Lower bounds from smaller clusters, for charges (−2, −2, +3, +3, −2) of masses (5, 5, 3, 3, 1) in a plane

Five point charges move in a continuous plane, with H = Σ pᵢ²/2mᵢ + Σᵢ<ⱼ qᵢqⱼ/rᵢⱼ and ħ = 1. Particles 1 to 5 have charges −2, −2, +3, +3, −2 and masses 5, 5, 3, 3, 1. E is the bottom of the spectrum, at zero total momentum, with identical particles symmetric in space. Labels such as 13 name groups of particles. Bound E by splitting H.

Bounds are rounded outwards (lower ones down, upper ones up). Gaps, and percentages of them, come from the printed numbers.

If H is split into pieces, E is at least the sum of their ground energies. An attraction −g/r with kinetic energy νk²/2, where the momentum k is conjugate to the separation, has the ground energy −2g²/ν. An isolated pair has ν = 1/mᵢ + 1/mⱼ:
attracting pairs | g | ν | energy alone
13, 14, 23, 24 | 6 | 8/15 | −135
35, 45 | 6 | 4/3 | −54

Drop the repulsions (12, 15, 25, 34) and divide each particle's kinetic energy equally among its attractions. Rounded down, the pairs get ν₁₃ = ν₁₄ = ν₂₃ = ν₂₄ = 0.2111; ν₃₅ = ν₄₅ = 11/18, so E ≥ −2[4 × 36/0.2111 + 2 × 36/(11/18)] ≥ −1600.0. Better, particle 1 gives 0.5 to 13 and 0.5 to 14; 2 gives 0.5 to 23 and 0.5 to 24; 3 gives 0.5 to 13 and 0.5 to 23; 4 gives 0.5 to 14 and 0.5 to 24; 5 gives 0.5 to 35 and 0.5 to 45. Then ν₁₃ = ν₁₄ = ν₂₃ = ν₂₄ = 4/15; ν₃₅ = ν₄₅ = 0.5, and E ≥ −2[4 × 36/(4/15) + 2 × 36/0.5] = −1368.0.

At zero total momentum p₁ can be eliminated, and any combination Σcₙpₙ with cⱼ − cᵢ = 1 (and c₁ = 0) is conjugate to the separation of i and j. A semidefinite program picks
k₁₃ = 0.518p₂ + p₃ + 0.357p₄ + 0.511p₅, ν₁₃ = 0.372
k₁₄ = 0.518p₂ + 0.357p₃ + p₄ + 0.511p₅, ν₁₄ = 0.372
k₂₃ = −0.518p₂ + 0.482p₃ − 0.16p₄ − 0.006p₅, ν₂₃ = 0.372
k₂₄ = −0.518p₂ − 0.16p₃ + 0.482p₄ − 0.006p₅, ν₂₄ = 0.372
k₃₅ = −0.145p₃ + 0.045p₄ + 0.855p₅, ν₃₅ = 0.685
k₄₅ = 0.045p₃ − 0.145p₄ + 0.855p₅, ν₄₅ = 0.685
To three decimals, Σνk² is 0.399p₂² + 0.531p₃² + 0.531p₄² + 1.196p₅² + 0.399p₂·p₃ + 0.399p₂·p₄ + 0.398p₂·p₅ + 0.399p₃·p₄ + 0.397p₃·p₅ + 0.397p₄·p₅, and twice the kinetic energy is 0.4p₂² + 0.533p₃² + 0.533p₄² + 1.2p₅² + 0.4p₂·p₃ + 0.4p₂·p₄ + 0.4p₂·p₅ + 0.4p₃·p₄ + 0.4p₃·p₅ + 0.4p₄·p₅. Unrounded, the latter minus the former is positive semidefinite. So E ≥ −2[4 × 36/0.372 + 2 × 36/0.685] ≥ −984.5.

A triple can also keep part of a repulsion. Each takes a positive part of the kinetic form, which fixes its three ν (rounded here, with their shares of the isolated values; the rest of each is spent in triples that lack that pair). Its energy is at least inf (hφ)/φ for its Hamiltonian h and any φ > 0 (Barta). Here log φ is a polynomial of 255 terms in compactified distances, and Bernstein expansions verify the infimum. With optimized shares:
134 (and likewise 234): potential −3.18/r₁₃ − 3.18/r₁₄ + 4.275/r₃₄, with ν₁₃ = 0.2359 (44%), ν₁₄ = 0.2359 (44%), ν₃₄ = 0.0491 (7.4%). Its pair 13 alone would have −85.73, and the triple is above −87.03.
123 (and likewise 124): potential −1.68/r₁₃ − 1.68/r₂₃ + 2/r₁₂, with ν₁₃ = 0.1426 (27%), ν₂₃ = 0.1426 (27%), ν₁₂ = 0.0120 (3.0%). Its pair 13 alone would have −39.58, and the triple is above −44.93.
135 (and likewise 145, 235, 245): potential −1.14/r₁₃ − 2.55/r₃₅ + 2/r₁₅, with ν₁₃ = 0.09074 (17%), ν₃₅ = 0.36920 (28%), ν₁₅ = 0.14425 (12%). Its pair 35 alone would have −35.22, and the triple is above −35.75.
345: potential −0.9/r₃₅ − 0.9/r₄₅ + 0.45/r₃₄, with ν₃₅ = 0.2204 (17%), ν₄₅ = 0.2204 (17%), ν₃₄ = 0.0034 (0.51%). Its pair 35 alone would have −7.350, and the triple is above −14.13.
So E ≥ −2 × 87.03 − 2 × 44.93 − 4 × 35.75 − 14.13 ≥ −421.1.

From above, 300 correlated Gaussians give E ≤ −316.2, in ball arithmetic. Relative to that energy:
pieces | E ≥ | gap | seconds
pairs, equal shares | −1600.0 | 406% | –
pairs, tuned shares | −1368.0 | 333% | –
pairs, mixed momenta | −984.5 | 211% | 0.02
triples | −421.1 | 33% | 160
Thus −421.1 ≤ E ≤ −316.2, from the row for triples. Triples close 84% of the gap that pairs leave.

The rest is uncertified. The triples' own trial energies add up to −416.3, so up to about 4.6% of their gap comes from bounding them, and the rest from the splitting. With the repulsions dropped, the best triples would give about −934. In the Gaussian state the repulsion is 84.4 (12), 92.8 (15, 25) and 152 (34), or 49% of the pairs' gap of 668.3. Each triple's mean in that state exceeds its bound. The last column is the loss, relative to |E|, of the best splitting without that triple and its copies.
triple | mean | excess, over all copies | loss without it
134 (×2) | −71.16 | 31.74 | 49%
123 (×2) | −31.86 | 26.14 | 25%
135 (×4) | −25.12 | 42.52 | 30%
345 | −9.68 | 4.45 | under 0.5%

The relaxations' optimal ⟨1/r⟩, beside the Gaussian state's:
pairs | coupling | pairs' optimum | triples' optimum | Gaussians
12 | +4 | dropped | 15 | 21.1
13, 14, 23, 24 | −6 | 64.5 | 35 | 33.3
15, 25 | +4 | dropped | 8.8 | 11.6
34 | +9 | dropped | 12 | 16.9
35, 45 | −6 | 35.0 | 19 | 13.6